The anatomy of a DQG certificate for triplet KP at 5.2 Å, (6e, 8o)

The bond is stretched from 3.06 to 5.2 Å. H is the Coulomb Hamiltonian of 6 electrons in the 8 natural orbitals of a ³A₂ CASSCF/def2-SVP solution, with 14 inner orbitals (8 a₁, 3 b₁, 3 b₂) kept full. This finite model is defined by its integrals in double precision, and its lower bounds say nothing about the continuum.

Orbitals (C2v labels; main atomic weights; outer means beyond the valence shells):
1 (a₁): P 3sσ
2 (a₁): σ; P 3p 54%, K 4s 46%
3 (b₁), 4 (b₂): P 3pπ
5 (a₁): σ*; K 4s 54%, P 3p 46%
6 (a₁): outer P dσ
7 (b₁), 8 (b₂): outer P dπ

The determinant Φ with occupations |22110000⟩ and unpaired spins up lies at −939.5832 hartree. E is H's lowest triplet eigenvalue, in millihartree (mEh) from there, and −E will be called the correlation energy. Which spin and symmetry blocks of the D, Q and G conditions carry the lower bound, and which squares hold its slack?

Energy bounds are rounded outwards (lower ones down, upper ones up). The gaps and percentages that follow come from the printed numbers, except the channels' shares in Φ and Ψ, which are rounded to add up to 100%.

⟨H⟩ is linear in the one- and two-electron density matrices (the moments), so its minimum under conditions that every state obeys is a lower bound, here certified in interval arithmetic. The minimizing moments are called the optimum. With annihilators a, occupations n = a†a and their total N, ⟨B†B⟩ ≥ 0 for any linear combination B of monomials aa (D), a†a† (Q) or a†a (G). For aaa (T1) or a†aa (T2), the three-electron terms cancel in ⟨B†B + BB†⟩ ≥ 0. T2′ is ⟨B†B + CC†⟩ ≥ 0, where C is of type a†aa and B adds single annihilators to it. The moments are averaged over the triplet (Φ's and Ψ's below, too), and obey the sum rules ⟨S²⟩ = 2 and ⟨X(N − 6)⟩ = 0 for X = 1 or a†a. So the 6 electrons form 5 singlet and 10 triplet pairs, and the 10 holes 14 and 31. The singlet operators are P(p,q) = (a_p↑a_q↓ + a_q↑a_p↓)/√2, P(p,p) = a_p↑a_p↓ and C(p,q) = (a†_p↑a_q↑ + a†_p↓a_q↓)/√2, and the triplets are represented by R(p,q) = a_p↑a_q↑ and M(p,q) = a†_p↑a_q↓. Each condition thus splits into a singlet and a triplet channel, which are matrices with a row for each operator.

Full CI (384 ³A₂ functions) gives a state Ψ with the leading weights |22110000⟩ 0.441, |21111000⟩ 0.296, |20112000⟩ 0.235, |11111100⟩ 0.0061, |11210010⟩ 0.0024, |11120001⟩ 0.0024 and occupations 1.973, 1.208, 0.999, 0.999, 0.789, 0.011, 0.011, 0.011. With such a weight, Φ may lie well above the Hartree–Fock determinant, which would make relative gaps look smaller. Ψ proves E ≤ −129.418 and is numerically exact, so a lower bound's gap to that is its own slack. DQG gives E ≥ −151.7 in 0.2 s, a gap of 22.282 mEh, or 17% of the correlation energy.

The multipliers found write H − L = Σ w B†B, with L the bound and w ≥ 0 in mEh, up to the sum rules and the spin average. So in Φ the squares add up to −L = 151.7 mEh. These are the largest, with the leading terms of each normalized B (all such details are uncertified).
block | terms of B that annihilate Φ | its other terms | w | ⟨B†B⟩ in Φ | product
D singlet A₁ | 0.70 P(2,5) − 0.57 P(5,5) + … | −0.43 P(2,2) + … | 195 | 0.18 | 35.1
G singlet A₁ | 0.45 C(2,5) − 0.34 C(5,5) + 0.28 C(6,6) + … | 0.44 C(1,1) − 0.35 C(2,2) + 0.33 C(5,2) − 0.10 C(3,3) − 0.10 C(4,4) + … | 223 | 0.11 | 24.5
G singlet A₁ | 0.43 C(3,7) − 0.43 C(4,8) + 0.42 C(2,6) + … | 0.10 C(7,3) − 0.10 C(8,4) + 0.08 C(5,1) + 0.07 C(6,2) − 0.02 C(5,2) + … | 889 | 0.021 | 18.7
G singlet B₂ | 0.55 C(1,4) − 0.50 C(4,6) − 0.48 C(2,8) + … | 0.11 C(4,1) − 0.08 C(6,4) − 0.06 C(8,2) + … | 605 | 0.012 | 7.26
That is 56% of the sum.

In Ψ they add up to the gap, and the bound would be exact if every B annihilated Ψ. These are the largest there.
block | terms of B that annihilate Φ | its other terms | w | ⟨B†B⟩ in Ψ | product
G triplet A₁ | 0.82 M(1,1) + 0.35 M(6,6) + 0.30 M(7,7) + … | −0.03 M(5,2) | 280 | 0.013 | 3.64
G singlet A₁ | 0.43 C(3,7) − 0.43 C(4,8) + 0.42 C(2,6) + … | 0.10 C(7,3) − 0.10 C(8,4) + 0.08 C(5,1) + 0.07 C(6,2) − 0.02 C(5,2) + … | 889 | 0.0027 | 2.40
G triplet A₁ | 0.50 M(2,6) + 0.46 M(3,7) − 0.46 M(4,8) + … | −0.05 M(5,1) − 0.02 M(6,2) | 371 | 0.0044 | 1.63
G singlet B₂ | 0.55 C(1,4) − 0.50 C(4,6) − 0.48 C(2,8) + … | 0.11 C(4,1) − 0.08 C(6,4) − 0.06 C(8,2) + … | 605 | 0.0023 | 1.39
That is 41% of the sum.

Each channel's share of those two sums, over all its squares before rounding, and the bound without it:
channel | rows | in Φ | in Ψ | E ≥ without it | factor on the gap
D singlet | 36 | 34% | 9% | −178.1 | ×2.18
D triplet | 28 | < 1% | 16% | −160.7 | ×1.40
Q singlet | 36 | 6% | 3% | −164.5 | ×1.57
Q triplet | 28 | < 1% | < 1% | −151.7 | ×1.00
G singlet | 64 | 49% | 31% | −269.0 | ×6.26
G triplet | 64 | 11% | 41% | −171.5 | ×1.89

Without the G singlet, the optimum violates G, for example on orbitals 6 [outer P dσ] and 8 [outer P dπ]. Take B₁ = a†₆↑a₈↑ and B₂ = a†₆↓a₈↓.
rounded mean of | Ψ | optimum
B₁†B₁ = (1−n₆↑)n₈↑ = n₈↑ − n₆↑n₈↑ | 0.005 | −0.004
B₂†B₂ = (1−n₆↓)n₈↓ = n₈↓ − n₆↓n₈↓ | 0.005 | −0.004
B₁†B₂ = a†₈↑a₆↑a†₆↓a₈↓ = −a†₆↓a†₈↑a₈↓a₆↑ | 0.000 | −0.019
The last column's −0.004 for B₁ is already impossible, and the cross term makes it worse. For B = B₁ + B₂, ⟨B†B⟩ = −0.004 − 0.004 − 2×0.019 = −0.046, against 0.010 in Ψ.

Without the D singlet, the optimum violates D, for example on orbitals 3 [P 3pπ] and 7 [outer P dπ]. Take B₁ = a₃↓a₃↑ and B₂ = a₇↓a₇↑.
rounded mean of | Ψ | optimum
B₁†B₁ = n₃↑n₃↓ | 0.004 | 0.035
B₂†B₂ = n₇↑n₇↓ | 0.001 | 0.004
B₁†B₂ = a†₃↑a†₃↓a₇↓a₇↑ | 0.000 | −0.041
In the last column the cross term's size exceeds the Cauchy–Schwarz limit √(0.035×0.004) = 0.012. For B = B₁ + B₂, ⟨B†B⟩ = 0.035 + 0.004 − 2×0.041 = −0.043, against 0.005 in Ψ.

Without the G triplet, the optimum violates G, for example on orbital 1 [P 3sσ]. For B = a†₁↑a₁↓, B†B = (1−n₁↑)n₁↓ = n₁↓ − n₁↑n₁↓ has the mean 0.012 in Ψ, but −0.023 in that optimum.

Without the Q singlet, the optimum violates Q, for example on orbitals 1 [P 3sσ] and 3 [P 3pπ]. Take B₁ = a†₁↑a†₁↓ and B₂ = a†₃↑a†₃↓.
rounded mean of | Ψ | optimum
B₁†B₁ = (1−n₁↑)(1−n₁↓) = 1 − n₁↑ − n₁↓ + n₁↑n₁↓ | 0.002 | 0.028
B₂†B₂ = (1−n₃↑)(1−n₃↓) = 1 − n₃↑ − n₃↓ + n₃↑n₃↓ | 0.005 | −0.001
B₁†B₂ = a₁↓a₁↑a†₃↑a†₃↓ = a†₃↑a†₃↓a₁↓a₁↑ | 0.000 | −0.097
The last column's −0.001 for B₂ is already impossible, and the cross term makes it worse. For B = B₁ + B₂, ⟨B†B⟩ = 0.028 − 0.001 − 2×0.097 = −0.167, against 0.007 in Ψ.

Without the D triplet, the optimum violates D, for example on orbitals 3 [P 3pπ] and 7 [outer P dπ]. For B = a₇↑a₃↑, B†B = n₃↑n₇↑ has the mean 0.002 in Ψ, but −0.007 in that optimum.

Dropping a single symmetry block of G gives these lower bounds, and factors on the gap.
symmetry | rows | singlet | triplet
A₁ | 24 | −225.0 (×4.29) | −165.1 (×1.60)
A₂ | 8 | −153.8 (×1.09) | −151.7 (×1.00)
B₁ | 16 | −167.4 (×1.70) | −157.5 (×1.26)
B₂ | 16 | −167.4 (×1.70) | −157.5 (×1.26)

Adding three-index channels to DQG, one at a time:
added | rows | E ≥ | gap closed | seconds
T1 doublet | 168 | −148.39 | 15% | 0.2
T1 quartet | 56 | −151.4 | 1.3% | 0.2
T2′ doublet | 520 | −130.120 | 97% | 1.8
T2′ quartet | 224 | −145.11 | 30% | 0.4
all four | 968 | −130.118 | 97% | 2.5